The one-dimensional soft-Coulomb model of [Be–H–H]²⁺

Four electrons on a continuous line repel by w(r) = 1/√(r² + 2.25), in atomic units. Fixed nuclei of charges 4, 1 and 1 at x = −2.75, −0.25 and 2.75 attract each with v(x) = −4/√((x + 2.75)² + 2.25) − 1/√((x + 0.25)² + 2.25) − 1/√((x − 2.75)² + 2.25). E is the lowest singlet. Nuclear repulsion is not included.

Bounds, including those on v, orbital energies and Onsager's cost, are rounded outwards (lower ones down, upper ones up). Gaps and the percentage recovered come from the printed numbers.

Cutting the line at ±13 with Neumann conditions can only lower E, and v ≥ −0.528 outside. With one, two, three or four electrons out there, their repulsion dropped and the rest bounded as below, the energy is at least −6.370 − 0.528 = −6.898, −5.009 − 2 × 0.528 = −6.065, −2.777 − 3 × 0.528 = −4.361 or −4 × 0.528 = −2.112. So a lower bound for |x| < 13 holds on the whole line, up to −6.898.

At the nuclei, v(−2.75) = −8/3 − 1/√8.5 − 1/√32.5 = −3.185, v(−0.25) = −4/√8.5 − 2/3 − 1/√11.25 = −2.337 and v(2.75) = −4/√32.5 − 1/√11.25 − 2/3 = −1.666. Inside the cuts, orbitals 1 to 4 have energies of at least −2.777, −2.150, −1.744, −1.453. Dropping w gives E ≥ −2 × 2.777 − 2 × 2.150 = −9.854.

Onsager: w is positive definite, so the four electrons with countercharges 2.1, 1.1 and 0.4 at −2.75, −0.25 and 2.75 have energy ≥ 0, self-terms included. In place of their repulsion, v becomes −1.9/√((x + 2.75)² + 2.25) + 0.1/√((x + 0.25)² + 2.25) − 0.6/√((x − 2.75)² + 2.25), at a cost of ½(4 + 2.1² + 1.1² + 0.4²)w(0) + 2.31w(2.5) + 0.44w(3) + 0.84w(5.5) ≤ 4.331. The new levels inside the cuts give E ≥ −2 × 1.054 − 2 × 0.669 − 4.331 = −7.777, recovering 82% of w's effect (about 2.52).

A preliminary trial state gives E ≤ −7.33. Bazley's inequality w ≥ P[P(w + c)⁻¹P]⁻¹P − c holds for any projection P and shift c > 0. If P keeps the orbital products with energy under the cutoff −7.33 + 6c, all others stay at or above −7.33, and a finite matrix gives the bound. Projected singly, the pairs in the orbitals (1,1,2,2), even or odd under exchange, would trade means for harmonic means:
pair | number | ⟨w⟩ | 1/⟨1/(w + 0.02)⟩ − 0.02
(1,1) even | 1 | 0.555 | 0.531
(1,2) odd | 3 | 0.454 − 0.056 ≈ 0.398 | 0.369
(1,2) even | 1 | 0.454 + 0.056 ≈ 0.510 | 0.470
(2,2) even | 1 | 0.444 | 0.382
First order is about −9.854 + 0.555 + 3 × 0.398 + 0.510 + 0.444 ≈ −7.151. The cutoff −7.21 keeps 80 singlets and gives −7.343. The best trial state's main configurations in the first eight orbitals have these uncertified weights.
orbitals | energy | in that matrix's lowest state | in the best trial state
(1,1,2,2) | −2 × 2.777 − 2 × 2.150 = −9.854 | 0.6172 | 0.6145
(1,1,2,4) | −2 × 2.777 − 2.150 − 1.453 = −9.157 | 0.1809 | 0.1810
(1,1,2,3) | −2 × 2.777 − 2.150 − 1.744 = −9.448 | 0.1559 | 0.1569
(1,2,2,3) | −2.777 − 2 × 2.150 − 1.744 = −8.821 | 0.0256 | 0.0260
(1,1,3,3) | −2 × 2.777 − 2 × 1.744 = −9.042 | 0.0050 | 0.0049
(1,2,3,3) | −2.777 − 2.150 − 2 × 1.744 = −8.415 | 0.0034 | 0.0037
(1,1,3,4) | −2 × 2.777 − 1.744 − 1.453 = −8.751 | 0.0032 | 0.0034
all others | – | 0.0088 | 0.0096

Rayleigh–Ritz with walls at ±13 gives upper bounds, and gaps are relative to w's effect, 2.52.
c | cutoff | Neumann states | lower | upper | gap | time
0.02 | −7.21 | 80 | −7.3424 | −7.3360 | 0.25% | 80 ms
0.15 | −6.43 | 215 | −7.3387 | −7.3366 | 0.083% | 0.14 s
0.3 | −5.53 | 553 | −7.33749 | −7.33682 | 0.027% | 0.30 s
0.5 | −4.33 | 1584 | −7.33709 | −7.33688 | 0.0083% | 1.6 s
At the fixed cutoff −5.53, c = 0.015 gives −7.33805, c = 0.15 gives −7.33770, c = 0.3 gives −7.33749 and c = 0.33 gives only the omitted states' −5.53 − 6 × 0.33 = −7.51. Altogether −7.33709 ≤ E ≤ −7.33688.

Moving the three nuclei gives:
spacings | nuclear repulsion | that plus E
1.5, 2 | 4w(1.5) + w(2) + 4w(3.5) = 3.3361 | [−4.68855, −4.68776]
2, 2.5 | 4w(2) + w(2.5) + 4w(4.5) = 2.7863 | [−4.87373, −4.87303]
2.5, 3 | 4w(2.5) + w(3) + 4w(5.5) = 2.371777 | [−4.96532, −4.96510]
3, 3.5 | 4w(3) + w(3.5) + 4w(6.5) = 2.0548 | [−5.00506, −5.00440]
4, 4.5 | 4w(4) + w(4.5) + 4w(8.5) = 1.6106 | [−5.0120, −5.0105]
The total falls at each step outwards.